²⁵Mg in the p1/2–s1/2–d5/2 shell model with a surface delta force, spin 5/2

²⁵Mg is modelled as six protons and seven neutrons outside an inert ¹²C core, in the finite basis of the orbits 0p1/2, 1s1/2 and 0d5/2 at ε = 0, 3.1 and 3.9 MeV. They interact only through the surface delta force −4πA δ(Ω₁₂), with all radial integrals set to 1 and A = 1.5 MeV for pairs of isospin 0 and 1.2 MeV for isospin 1. Bound E, the lowest of the 606 levels with spin I = 5/2 and either parity.

Bounds are rounded outwards (lower ones down, upper ones up). Gaps come from the printed numbers, and each set of other percentages is rounded to sum to 100%.

Diagonal elements of the interaction V, in MeV:
p1/2–p1/2, J = 0, 1: −1.20, −1.50
p1/2–s1/2, J = 0, 1: −3.00, −2.00 (T = 0) and 0, −0.80 (T = 1)
p1/2–d5/2, J = 2, 3: −3.00, −1.71 (T = 0) and 0, −1.03 (T = 1)
s1/2–s1/2, J = 0, 1: −1.20, −1.50
s1/2–d5/2, J = 2, 3: −1.20, −3.00 (T = 0) and −1.44, 0 (T = 1)
d5/2–d5/2, J = 0…5: −3.60, −2.44, −0.82, −1.37, −0.34, −2.14
Between J = 0 pairs in p1/2, s1/2, d5/2, V ≈ [−1.20, −1.20, −2.08; −1.20, −1.20, −2.08; −2.08, −2.08, −3.60].

Average over all determinants of protons (p1/2)² (s1/2)² (d5/2)², neutrons (p1/2)² (s1/2)² (d5/2)³. Pair counts times means of the unrounded V, isospin 0 then 1, are 3·(−1.500) + 3·(−1.200) for p1/2–p1/2, 4·(−2.250) + 12·(−0.600) for p1/2–s1/2, 5·(−2.250) + 15·(−0.600) for p1/2–d5/2, 3·(−1.500) + 3·(−1.200) for s1/2–s1/2, 5·(−2.250) + 15·(−0.600) for s1/2–d5/2 and 3.5·(−1.929) + 6.5·(−0.720) for d5/2–d5/2. With Σε = 31.9, this centroid, taken without regard to spin, is −52.43.

H is the sum over 78 pairs of V + (ε₁ + ε₂)/12, whose lowest eigenvalues, with their (J, T), are at least −5.518 (0⁺, 1), −3.921 (1⁺, 0), −3.734 (3⁺, 0) and −2.742 (0⁻, 0). So E ≥ 78·(−5.518) ≥ −430.41. By Sasaki's bound one pair state holds at most (13 − 1)/2 = 6 pairs, so filling the multiplets gives E ≥ 18·(−5.518) + 18·(−3.921) + 42·(−3.734) ≥ −326.73.

Minimizing ⟨H⟩ over two-body density matrices that obey necessary conditions gives a lower bound. Coupled to good angular momentum, the matrix has 30 entries, with ⟨I²⟩ = 35/4 (which fixes the spin only on average) and ⟨T²⟩ ≥ 3/4. D, Q and G require ⟨O†O⟩ ≥ 0 for O = aa, a†a† and a†a, and T1 and T2 require ⟨O†O + OO†⟩ ≥ 0 for a†a†a† and a†a†a, in blocks labelled by the rank, parity and isospin of O. Where a row's optimum clearly violates a block not yet imposed, one is named.
conditions | blocks, largest size | E ≥ | gap | violated eigenvalue | time
D | 16, 3 | −313.79 | 1712% | G(1⁺, 0): −9.4 | 20 ms
DQ | 32, 3 | −120.18 | 370% | G(1⁺, 0): −1.7 | 30 ms
DG | 36, 3 | −80.38 | 94% | Q(1⁺, 0): −0.15 | 40 ms
DQG | 52, 3 | −77.56 | 74% | T2(5/2⁺, 1/2): −0.23 | 50 ms
+T1 | 75, 8 | −75.45 | 60% | T2(3/2⁺, 1/2): −0.20 | 80 ms
+T2 | 102, 24 | −70.03 | 22% | – | 0.2 s
From above, diagonalization in the better parity sector (1,183 states, 0.2 s) gives −66.85. So −70.03 ≤ E ≤ −66.85 MeV, with the lower bound from the +T2 row, whose own certificate isn't printed. Gaps to that upper bound are shares of 14.42 MeV, the trial state's gain below the centroid.

In the trial state, the DQG certificate's squares make up its gap of 10.71 MeV (G 73%, Q 27%). Of its 20 G blocks, these matter most. Listed, from unrounded values, are the lowest eigenvalue at the DQ optimum, the MeV lost if the block is dropped, its squares' value in the trial state, and the main transitions in its leading square.
block | eigenvalue | loss | value | transitions
(3⁺, 0) | −1.13 | 3.4 | 1.93 | 38% d5/2→s1/2, 37% s1/2→d5/2, 25% d5/2→d5/2
(1⁺, 1) | −0.83 | 1.5 | 1.32 | 40% p1/2→p1/2, 35% d5/2→d5/2, 25% s1/2→s1/2
(1⁺, 0) | −1.73 | 1.5 | 0.56 | 47% d5/2→d5/2, 42% p1/2→p1/2, 11% s1/2→s1/2
(3⁺, 1) | −0.14 | 1.4 | 2.27 | 42% d5/2→d5/2, 29% d5/2→s1/2, 29% s1/2→d5/2
(3⁻, 0) | −0.93 | 0.92 | 0.34 | 81% d5/2→p1/2, 19% p1/2→d5/2
(1⁻, 0) | −1.42 | 0.37 | 0.12 | 85% s1/2→p1/2, 15% p1/2→s1/2
(2⁺, 1) | −0.15 | 0.14 | 0.99 | 35% d5/2→s1/2, 34% s1/2→d5/2, 31% d5/2→d5/2
(0⁻, 1) | −0.28 | 0.14 | 0.15 | 88% s1/2→p1/2, 12% p1/2→s1/2

The orbits' occupations (uncertified), and the number of pairs in the fullest J = 0 isotriplet:
optimum | p1/2 | s1/2 | d5/2 | pairs
DQ | 3.06 | 2.57 | 7.37 | 14.44
DQG | 3.67 | 2.35 | 6.98 | 3.59
+T1 | 3.15 | 2.60 | 7.25 | 3.56
+T2 | 3.70 | 2.89 | 6.40 | 3.22
diagonalization | 3.79 | 2.67 | 6.55 | 3.02

With ⟨H⟩ ≤ −66.85 added, the last rung proves that the lowest state has, on average, 2.56 to 4.00 nucleons in p1/2, 0.82 to 3.81 in s1/2 and 5.34 to 8.67 in d5/2. So s1/2 holds at least 0.19 fewer than the 4 of simple filling.